The anatomy of a DQG certificate for cis-diazene (HNNH), (6e, 5o)

The model geometry is planar C2v, with these bond lengths in Å: N1–N2 1.23; N1–H1, N2–H2 1.04. Angle: H1–N1–N2 113°. Dihedral: H1–N1–N2–H2 0°. H is the Coulomb Hamiltonian of 6 electrons in the 5 natural orbitals of a ¹A₁ CASSCF/STO-3G solution, with 5 inner orbitals (3 a₁, 2 b₂) kept full. This finite model is defined by its integrals in double precision, and its lower bounds say nothing about the continuum.

Orbitals (C2v labels; main atomic weights):
1 (b₂): mixed; N 2s 57%, N 2p 43%
2 (a₁): σ(N1–N2); N 2p 93%
3 (b₁): π(N1–N2); N 2p 100%
4 (a₂): π*(N1–N2); N 2p 100%
5 (b₂): σ*(N1–N2); N 2p 68%, N 2s 31%

The determinant Φ with occupations |22200⟩ lies at −108.5418 hartree. E is H's lowest singlet eigenvalue, in millihartree (mEh) from there, and −E will be called the correlation energy. Which spin and symmetry blocks of the D, Q and G conditions carry the lower bound, and which squares hold its slack?

Energy bounds are rounded outwards (lower ones down, upper ones up). The gaps and percentages that follow come from the printed numbers, except the channels' shares in Φ and Ψ, which are rounded to add up to 100%.

⟨H⟩ is linear in the one- and two-electron density matrices (the moments), so its minimum under conditions that every state obeys is a lower bound, here certified in interval arithmetic. The minimizing moments are called the optimum. With annihilators a, occupations n = a†a and their total N, ⟨B†B⟩ ≥ 0 for any linear combination B of monomials aa (D), a†a† (Q) or a†a (G). For aaa (T1) or a†aa (T2), the three-electron terms cancel in ⟨B†B + BB†⟩ ≥ 0. T2′ is ⟨B†B + CC†⟩ ≥ 0, where C is of type a†aa and B adds single annihilators to it. The moments are spin-invariant, and obey the sum rules ⟨X(N − 6)⟩ = ⟨XS_z⟩ = 0 for X = 1 or a†a. So the 6 electrons form 6 singlet and 9 triplet pairs, and the 4 holes 3 and 3. The singlet operators are P(p,q) = (a_p↑a_q↓ + a_q↑a_p↓)/√2, P(p,p) = a_p↑a_p↓ and C(p,q) = (a†_p↑a_q↑ + a†_p↓a_q↓)/√2, and the triplets are represented by R(p,q) = a_p↑a_q↑ and M(p,q) = a†_p↑a_q↓. Each condition thus splits into a singlet and a triplet channel, which are matrices with a row for each operator.

Full CI (17 ¹A₁ functions) gives a state Ψ with the leading weights |22200⟩ 0.933, |22020⟩ 0.046, |21111⟩ 0.012, |02220⟩ 0.0041, |20202⟩ 0.0034, |20022⟩ 0.00060 and occupations 1.991, 1.980, 1.893, 0.114, 0.021. Ψ proves E ≤ −90.3764 and is numerically exact, so a lower bound's gap to that is its own slack. DQG gives E ≥ −93.30 in 0.08 s, a gap of 2.9236 mEh, or 3.2% of the correlation energy.

The multipliers found write H − L = Σ w B†B, with L the bound and w ≥ 0 in mEh, up to the sum rules and the spin average. So in Φ the squares add up to −L = 93.3 mEh. These are the largest, with the leading terms of each normalized B (all such details are uncertified).
block | terms of B that annihilate Φ | its other terms | w | ⟨B†B⟩ in Φ | product
G singlet B₂ | 0.87 C(2,5) − 0.43 C(3,4) + … | −0.19 C(4,3) + 0.10 C(5,2) | 1275 | 0.047 | 59.9
G triplet B₂ | 0.84 M(2,5) − 0.51 M(3,4) + … | 0.14 M(4,3) − 0.07 M(5,2) | 438 | 0.025 | 11.0
G singlet B₂ | 0.87 C(3,4) + 0.47 C(2,5) + … | 0.15 C(4,3) − 0.05 C(5,2) | 366 | 0.024 | 8.78
Q singlet A₁ | 0.99 P†(1,1) + … | 0.09 P†(4,4) + 0.03 P†(5,5) | 799 | 0.0082 | 6.55
That is 92% of the sum.

In Ψ they add up to the gap, and the bound would be exact if every B annihilated Ψ. These are the largest there.
block | terms of B that annihilate Φ | its other terms | w | ⟨B†B⟩ in Ψ | product
G singlet B₂ | 0.87 C(2,5) − 0.43 C(3,4) + … | −0.19 C(4,3) + 0.10 C(5,2) | 1275 | 0.00060 | 0.765
G singlet B₂ | 0.87 C(3,4) + 0.47 C(2,5) + … | 0.15 C(4,3) − 0.05 C(5,2) | 366 | 0.0017 | 0.622
G singlet A₂ | 0.92 C(3,5) − 0.38 C(2,4) + … | 0.02 C(4,2) + … | 501 | 0.00065 | 0.326
G singlet B₁ | 0.90 C(4,5) − 0.40 C(3,2) − 0.16 C(1,4) + … | −0.01 C(4,1) | 507 | 0.00060 | 0.304
That is 69% of the sum.

Each channel's share of those two sums, over all its squares before rounding, and the bound without it:
channel | rows | in Φ | in Ψ | E ≥ without it | factor on the gap
D singlet | 15 | 4% | 3% | −95.14 | ×1.63
D triplet | 10 | < 1% | < 1% | −93.30 | ×1.00
Q singlet | 15 | 9% | 5% | −99.53 | ×3.13
Q triplet | 10 | < 1% | 11% | −94.31 | ×1.35
G singlet | 25 | 75% | 77% | −254.6 | ×56.2
G triplet | 25 | 12% | 4% | −96.27 | ×2.02

Without the G singlet, the optimum violates G, for example on orbitals 2 [σ(N1–N2)], 3 [π(N1–N2)], 4 [π*(N1–N2)] and 5 [σ*(N1–N2)]. Take B₁ = a†₄↑a₃↑, B₂ = a†₃↓a₄↓ and B₃ = a†₂↑a₅↑.
rounded mean of | Ψ | optimum
B₁†B₁ = n₃↑(1−n₄↑) = n₃↑ − n₃↑n₄↑ | 0.942 | 0.924
B₂†B₂ = (1−n₃↓)n₄↓ = n₄↓ − n₃↓n₄↓ | 0.053 | 0.073
B₃†B₃ = (1−n₂↑)n₅↑ = n₅↑ − n₂↑n₅↑ | 0.010 | 0.072
B₁†B₂ = a†₃↑a₄↑a†₃↓a₄↓ = a†₃↑a†₃↓a₄↓a₄↑ | −0.210 | −0.259
B₁†B₃ = a†₃↑a₄↑a†₂↑a₅↑ = −a†₂↑a†₃↑a₅↑a₄↑ | 0.040 | 0.258
B₂†B₃ = a†₄↓a₃↓a†₂↑a₅↑ = −a†₂↑a†₄↓a₅↑a₃↓ | −0.011 | 0.000
For B = B₁ + 2B₂ − 2B₃, the last column gives ⟨B†B⟩ = 0.924 + 4×0.073 + 4×0.072 − 4×0.259 − 4×0.258 − 8×0.000 = −0.564, against 0.282 in Ψ.

Without the Q singlet, the optimum violates Q, for example on orbitals 1 [mixed], 3 [π(N1–N2)] and 4 [π*(N1–N2)]. Take B₁ = a†₄↑a†₄↓, B₂ = a†₃↑a†₃↓ and B₃ = a†₁↑a†₁↓.
rounded mean of | Ψ | optimum
B₁†B₁ = (1−n₄↑)(1−n₄↓) = 1 − n₄↑ − n₄↓ + n₄↑n₄↓ | 0.937 | 0.928
B₂†B₂ = (1−n₃↑)(1−n₃↓) = 1 − n₃↑ − n₃↓ + n₃↑n₃↓ | 0.047 | 0.057
B₃†B₃ = (1−n₁↑)(1−n₁↓) = 1 − n₁↑ − n₁↓ + n₁↑n₁↓ | 0.004 | 0.008
B₁†B₂ = a₄↓a₄↑a†₃↑a†₃↓ = a†₃↑a†₃↓a₄↓a₄↑ | −0.210 | −0.226
B₁†B₃ = a₄↓a₄↑a†₁↑a†₁↓ = a†₁↑a†₁↓a₄↓a₄↑ | −0.062 | −0.089
B₂†B₃ = a₃↓a₃↑a†₁↑a†₁↓ = a†₁↑a†₁↓a₃↓a₃↑ | 0.014 | −0.021
For B = B₁ + 2B₂ + 2B₃, the last column gives ⟨B†B⟩ = 0.928 + 4×0.057 + 4×0.008 − 4×0.226 − 4×0.089 − 8×0.021 = −0.240, against 0.165 in Ψ.

Without the G triplet, the optimum violates G, for example on orbital 1 [mixed]. For B = a†₁↑a₁↓, B†B = (1−n₁↑)n₁↓ = n₁↓ − n₁↑n₁↓ has the rounded mean 0.0000 in Ψ, but −0.0018 in that optimum.

Without the D singlet, the optimum violates D, for example on orbitals 3 [π(N1–N2)], 4 [π*(N1–N2)] and 5 [σ*(N1–N2)]. Take B₁ = a₃↓a₃↑, B₂ = a₄↓a₄↑ and B₃ = a₅↓a₅↑.
rounded mean of | Ψ | optimum
B₁†B₁ = n₃↑n₃↓ | 0.9406 | 0.9399
B₂†B₂ = n₄↑n₄↓ | 0.0512 | 0.0570
B₃†B₃ = n₅↑n₅↓ | 0.0046 | 0.0054
B₁†B₂ = a†₃↑a†₃↓a₄↓a₄↑ | −0.2095 | −0.2185
B₁†B₃ = a†₃↑a†₃↓a₅↓a₅↑ | −0.0163 | −0.0348
B₂†B₃ = a†₄↑a†₄↓a₅↓a₅↑ | 0.0051 | −0.0019
For B = B₁ + 4B₂ + 4B₃, the last column gives ⟨B†B⟩ = 0.9399 + 16×0.0570 + 16×0.0054 − 8×0.2185 − 8×0.0348 − 32×0.0019 = −0.1489, against 0.1902 in Ψ.

Without the Q triplet, the optimum violates Q, for example on orbitals 2 [σ(N1–N2)] and 5 [σ*(N1–N2)]. For B = a†₂↑a†₅↑, B†B = (1−n₂↑)(1−n₅↑) = 1 − n₂↑ − n₅↑ + n₂↑n₅↑ has the mean 0.0006 in Ψ, but −0.0006 in that optimum.

Dropping a single symmetry block of G gives these lower bounds, and factors on the gap.
symmetry | rows | singlet | triplet
A₁ | 7 | −93.66 (×1.12) | −94.04 (×1.25)
A₂ | 6 | −95.87 (×1.88) | −93.30 (×1.00)
B₁ | 6 | −95.41 (×1.72) | −93.30 (×1.00)
B₂ | 6 | −254.6 (×56.2) | −94.98 (×1.57)

Adding three-index channels to DQG, one at a time:
added | rows | E ≥ | gap closed | seconds
T1 doublet | 40 | −91.726 | 54% | 0.1
T1 quartet | 10 | −93.30 | 0% | 0.09
T2′ doublet | 130 | −90.4283 | 98% | 0.2
T2′ quartet | 50 | −91.412 | 65% | 0.1
all four | 230 | −90.4193 | 99% | 0.3